Gap of a frustration-free condensate with 3 modes

N bosons with annihilators a, b, c have the Hamiltonian H/N, where H = B₁†B₁ + B₂†B₂ + B₃†B₃ + B₄†B₄ + B₅†B₅ and
B₁ = 2a² − ac
B₂ = a² − b²
B₃ = 4a² − c²
B₄ = 2ab − bc
B₅ = 2ac − c²
Bound the least nonzero level Δ as N → ∞.

All bounds are rounded outwards (lower ones down, upper ones up). The percentage width comes from the printed bounds.

H is a sum of positive terms hᵢⱼ, one for each pair of particles. On monomials in the creation operators it acts by differentiation, and is an integer matrix. Two particles: H = [[42,−2,−2,−8], [−4,5,0,−4], [−2,0,2,0], [−8,−2,0,4]] on a²,ac,b²,c²; H = [[4,−2], [−2,1]] on ab,bc. So a pair term has norm at most 43.835.

Upper bounds. A condensate φ on which every B vanishes has zero energy. Move one boson to an eigenvector of the weighted sum of ∇B∇Bᵀ/|φ|². That state is an eigenstate of H/N up to an error of order 1/√N, so each nonzero eigenvalue x is at least Δ. For example, by amplitudes a:b:c,
1:1:2 has [[46,−2,−22], [−2,2,0], [−22,0,11]]/3, x(3x² − 59x + 44) = 0, so Δ ≤ (59 − √2953)/6 ≤ 0.7765.

Lower bounds. H² sums products of pair terms that coincide (≥ 0), share one particle (T) or are disjoint (R ≥ 0). If T + tR ≥ κH for n particles and some fixed t, averaging over the n-subsets of N particles gives T + tR(n − 3)/(N − 3) ≥ κH(N − 2)/(n − 2). For large N the left side is at most H², so Δ ≥ κ/(n − 2). For n = 3, κ is the least generalized eigenvalue away from the zero mode. On the classes of connected states on which H acts:
a³,a²c,ab²,ac²,b²c,c³: H = [[126,−4,−2,−8,0,0], [−12,52,0,−8,−2,−24], [−6,0,10,0,−4,0], [−24,−8,0,14,0,−12], [0,−2,−4,0,4,0], [0,−8,0,−4,0,12]], T = [[10608,−492,−184,−728,16,192], [−1476,1090,24,−176,−24,−360], [−552,24,80,32,−36,0], [−2184,−176,32,330,8,−108], [48,−24,−36,8,18,0], [192,−120,0,−36,0,120]], κ = −0.07383
a²b,abc,b³,bc²: H = [[50,−4,−6,−8], [−8,10,0,−8], [−2,0,6,0], [−8,−4,0,6]], T = [[728,−120,−72,−56], [−240,98,24,−40], [−24,4,24,0], [−56,−20,0,34]], 7κ³ − 180κ² + 1217κ − 2396 = 0, κ = 3.716
That proves nothing.
For n = 4, t = 1, κ is the least generalized eigenvalue away from the zero mode. On the classes of connected states on which H acts:
the 9 states connected to a⁴: κ = 0.09618
a³b,a²bc,ab³,abc²,b³c,bc³: H = [[138,−6,−6,−8,0,0], [−18,61,0,−12,−6,−24], [−6,0,18,0,−6,0], [−24,−12,0,20,0,−18], [0,−2,−6,0,9,0], [0,−8,0,−6,0,15]], T + R = [[13800,−932,−672,−832,72,288], [−2796,2210,120,−504,−156,−528], [−672,40,312,32,−132,0], [−2496,−504,96,644,48,−300], [72,−52,−132,16,90,0], [288,−176,0,−100,0,246]], κ = 3.760
So Δ ≥ 0.0480.

Lower bounds on Δ as n grows. Knabe's version uses only the n-particle gap ε and the pair term's norm, and the other columns are κ/(n − 2):
n | largest matrix | gap ε of H ≥ | Knabe (ε − 43.835)/(n − 2) | t = 0 | t = 1 | t = 100 | seconds
3 | 6 | 2.157 | none | fails (≈ −0.074) | fails (≈ −0.074) | fails (≈ −0.074) | 0.02
4 | 9 | 2.38 | none | fails (≈ −0.019) | 0.0480 | 0.288 | 0.03
5 | 12 | 2.66 | none | 0.0171 | 0.123 | 0.411 | 0.03
7 | 20 | 3.396 | none | 0.0608 | 0.222 | 0.586 | 0.03
10 | 36 | 4.924 | none | 0.0933 | 0.331 | 0.711 | 0.05
15 | 72 | 8.436 | none | 0.117 | 0.474 | 0.765 | 0.08
25 | 182 | 16.93 | none | 0.134 | 0.638 | 0.7748 | 0.3

So 0.7748 ≤ Δ ≤ 0.7765, a width of 0.22% of the upper bound. A worst state (uncertified) at n = 25, t = 100 has mean composition 16:19:65%, against 17:17:67% (100% in all before rounding) for the best condensate above.